Ising model on the rectangular lattice, with J₁, J₂, J₄, W and h

The infinite rectangular lattice consists of the integer points (x, y), with metric R² = x² + 2y². Each site has a spin σ = ±1, and H = Σ J σᵢσⱼ + Σ W σᵢσⱼσₖ − Σ h σᵢ, counting each pair once, with couplings labelled by symmetry class. W acts on every image of the straight row (0,0), (1,0), (2,0) (1 per site).

class | R² | example | pairs per site
1 | 1 | (0,0) to (1,0) | 1
2 | 2 | (0,0) to (0,1) | 1
4 | 4 | (0,0) to (2,0) | 1

Bound the ground-state energy per site, E₀, for (J₁, J₂, J₄, W, h) = (5, −3, 5, −1, 1), (3, 1, 1, 1, 2), (5, 1, 4, −2, 5), (12, −3, 7, −4, 7) and (3, −1, 1, −1, 2).

With spatial averages M = ⟨σ⟩, C = ⟨σᵢσⱼ⟩ and T = ⟨σᵢσⱼσₖ⟩, the energy per site is E = J₁C₁ + J₂C₂ + J₄C₄ + WT − hM. An inequality that holds in every state of a small cluster can be averaged over all the cluster's symmetry images. That makes it a linear constraint on these moments in any configuration, periodic or not. Below, a, b, c, … are the values on a cluster's sites, in order, and brackets give the classes of their pairs. Each step adds a constraint that the last optimum violates, and minimizes E again. The steps were picked from a wider search, with the final certificate known.

For (5, −3, 5, −1, 1), E = −M + 5C₁ − 3C₂ + 5C₄ − T. Term by term, E ≥ −15 at the moments (M, C₁, C₂, C₄, T) = (1, −1, 1, −1, 1).
On the pair a (0,0), b (2,0) [in class 4], L₁ = ⟨(1−a)(1−b)⟩ = 1 − 2M + C₄ ≥ 0. It was −2 at the last optimum; now linear programming gives E ≥ −14 at (0, −1, 1, −1, 1).
On the straight row a (0,0), b (1,0), c (2,0) [ab, bc in class 1; ac in 4], ⟨(a+b+c)²⟩ = 3 + 4C₁ + 2C₄ ≥ 1, as the sum is odd, so L₂ = 1 + 2C₁ + C₄ ≥ 0. It was −2; now E ≥ −9 at (0, 0, 1, −1, 1).
On (0,0), (1,0), (2,0) [ab, bc in 1; ac in 4; abc in T], L₃ = ⟨(1−a)(1−b)(1−c)⟩ = 1 − 3M + 2C₁ + C₄ − T ≥ 0. It was −1; now E ≥ −26/3 at (−1/3, 0, 1, −1, 1).
On the sites of L₁, L₄ = ⟨(1+a)(1+b)⟩ = 1 + 2M + C₄ ≥ 0. It was −2/3; now E ≥ −8 at (0, 0, 1, −1, 0).
The certificate is E + 8 = (3/2)L₂ + L₃ + L₄ + 3(1 − C₂) + (3/2)(1 + C₄), in which no term is negative. From above, a search of periodic cells suggests σ = −1 only where x ≡ 0, 1 mod 4 (4-site cell). Per cell 2 of 4, 0 of 4 and 4 of 4 pairs are antiparallel, which matches the optimum, so E₀ = −8.
Relative to the ordering energy (a uniformly random configuration’s energy minus this one’s), 8, the gap went 88%, 75%, 13%, 8.3%, 0, and dropping one constraint reopens it to 23% (L₂), 13% (L₃) or 8.3% (L₄). For general couplings the multipliers are (J₁ + 2W)/2 on L₂, −W on L₃, (−3W − h)/2 on L₄, −J₂ on (1 − C₂) and (2J₄ + 3W + h − J₁)/2 on (1 + C₄). Varying W alone, the proof holds for −2 ≤ W ≤ −1/3. Below −2 the structure is beaten by σ = +1 only where x ≡ 0 mod 3 (3-site cell), with moments (−1/3, −1/3, 1, −1/3, 1).

For (3, 1, 1, 1, 2), E = −2M + 3C₁ + C₂ + C₄ + T. With L₁ to L₄, E ≥ −14/3 at (1/3, −1, −1, 1, −1).
On (0,0), (0,1) [in class 2], L₅ = ⟨(1−a)(1−b)⟩ = 1 − 2M + C₂ ≥ 0. It was −2/3; now E ≥ −4 at (1/3, −1, −1/3, 1, −1).
On (0,0), (1,0) [in class 1], L₆ = ⟨(1−a)(1−b)⟩ = 1 − 2M + C₁ ≥ 0. It was −2/3, but (0, −1, −1, 1, −1) still reaches −4.
On the sites of L₃, L₇ = ⟨(1+a)(1+b)(1+c)⟩ = 1 + 3M + 2C₁ + C₄ + T ≥ 0. It was −1; now E ≥ −10/3 at (1/3, −1/3, −1/3, −1/3, −1).
The certificate is E + 10/3 = (1/3)L₂ + L₅ + L₆ + (2/3)L₇ + (1/3)(1 + T). Take σ = −1 only where x − y ≡ 0 mod 3 (3-site cell). Per cell 2 of 3, 2 of 3 and 2 of 3 pairs are antiparallel, which matches the optimum, so E₀ = −10/3.
Relative to the ordering energy, 10/3, the gap went 40%, 20%, 20%, 0, and dropping one constraint reopens it to 20% (L₅), 20% (L₆) or 20% (L₇). Dropping just L₂ costs nothing. As M = 1/3 − (1/3)L₂ + (1/3)L₇ − (1/3)(1 + T), any configuration within ε of E₀ has 1/3 − ε ≤ M ≤ 1/3 + (1/2)ε.

For (5, 1, 4, −2, 5), E = −5M + 5C₁ + C₂ + 4C₄ − 2T. With L₁ to L₇, E ≥ −5 at (0, 0, −1, −1, 0).
The certificate is E + 5 = (1/2)L₂ + 2L₃ + (1/2)L₄ + (1 + C₂) + (1 + C₄). Take σ = −1 only where x + 2y ≡ 0, 1 mod 4 (4-site cell). Per cell 2 of 4, 4 of 4 and 4 of 4 pairs are antiparallel, which matches the optimum, so E₀ = −5.
Relative to the ordering energy, 5, dropping one constraint reopens the gap to 40% (L₃) or 6.7% (L₄). Dropping just L₂ costs nothing. The simpler choice of σ = −1 only where x − y ≡ 0 mod 3 (3-site cell) has moments (1/3, −1/3, −1/3, −1/3, −1), so the certificate's nonzero terms are L₄ = 4/3, 1 + C₂ = 2/3 and 1 + C₄ = 2/3, and it lies (1/2)·(4/3) + 2/3 + 2/3 = 2 above the lower bound.

For (12, −3, 7, −4, 7), E = −7M + 12C₁ − 3C₂ + 7C₄ − 4T. With L₁ to L₇, E ≥ −11 at (−1/3, −1/3, 1, −1/3, 1).
The certificate is E + 11 = 3L₂ + 3L₃ + L₄ + 3(1 − C₂) + (1 − T). Take σ = +1 only where x ≡ 0 mod 3 (3-site cell). Per cell 2 of 3, 0 of 3 and 2 of 3 pairs are antiparallel, which matches the optimum, so E₀ = −11.
Relative to the ordering energy, 11, dropping one constraint reopens the gap to 42% (L₃) or 6.1% (L₄). Dropping just L₂ costs nothing. For general couplings the multipliers are (5J₁ − 4J₄ − 2h)/6 on L₂, (2J₄ + h − J₁)/3 on L₃, (2J₄ − J₁)/2 on L₄, −J₂ on (1 − C₂) and (J₁ − 2J₄ − 3W − h)/3 on (1 − T). Varying J₂ alone, the proof holds for J₂ ≤ 0.

For (3, −1, 1, −1, 2), E = −2M + 3C₁ − C₂ + C₄ − T. With L₁ to L₇, E ≥ −10/3 at (−1/3, −1, 1, 1, 1).
On the sites of L₆, L₈ = ⟨(1+a)(1+b)⟩ = 1 + 2M + C₁ ≥ 0. It was −2/3; now E ≥ −3 at (0, −1, 1, 1, 0).
The certificate is E + 3 = L₃ + (1/2)L₈ + (1/2)(1 + C₁) + (1 − C₂). Take σ = −1 only where x ≡ 0 mod 2 (2-site cell). Per cell 2 of 2, 0 of 2 and 0 of 2 pairs are antiparallel, which matches the optimum, so E₀ = −3.
Relative to the ordering energy, 3, the gap went 11%, 0, and dropping one constraint reopens it to 33% (L₃) or 11% (L₈). The simpler choice of σ = +1 everywhere has moments (1, 1, 1, 1, 1), so the certificate's nonzero terms are L₈ = 4 and 1 + C₁ = 2, and it lies (1/2)·4 + (1/2)·2 = 3 above the lower bound.

The searches whose results were kept took 0.5 s.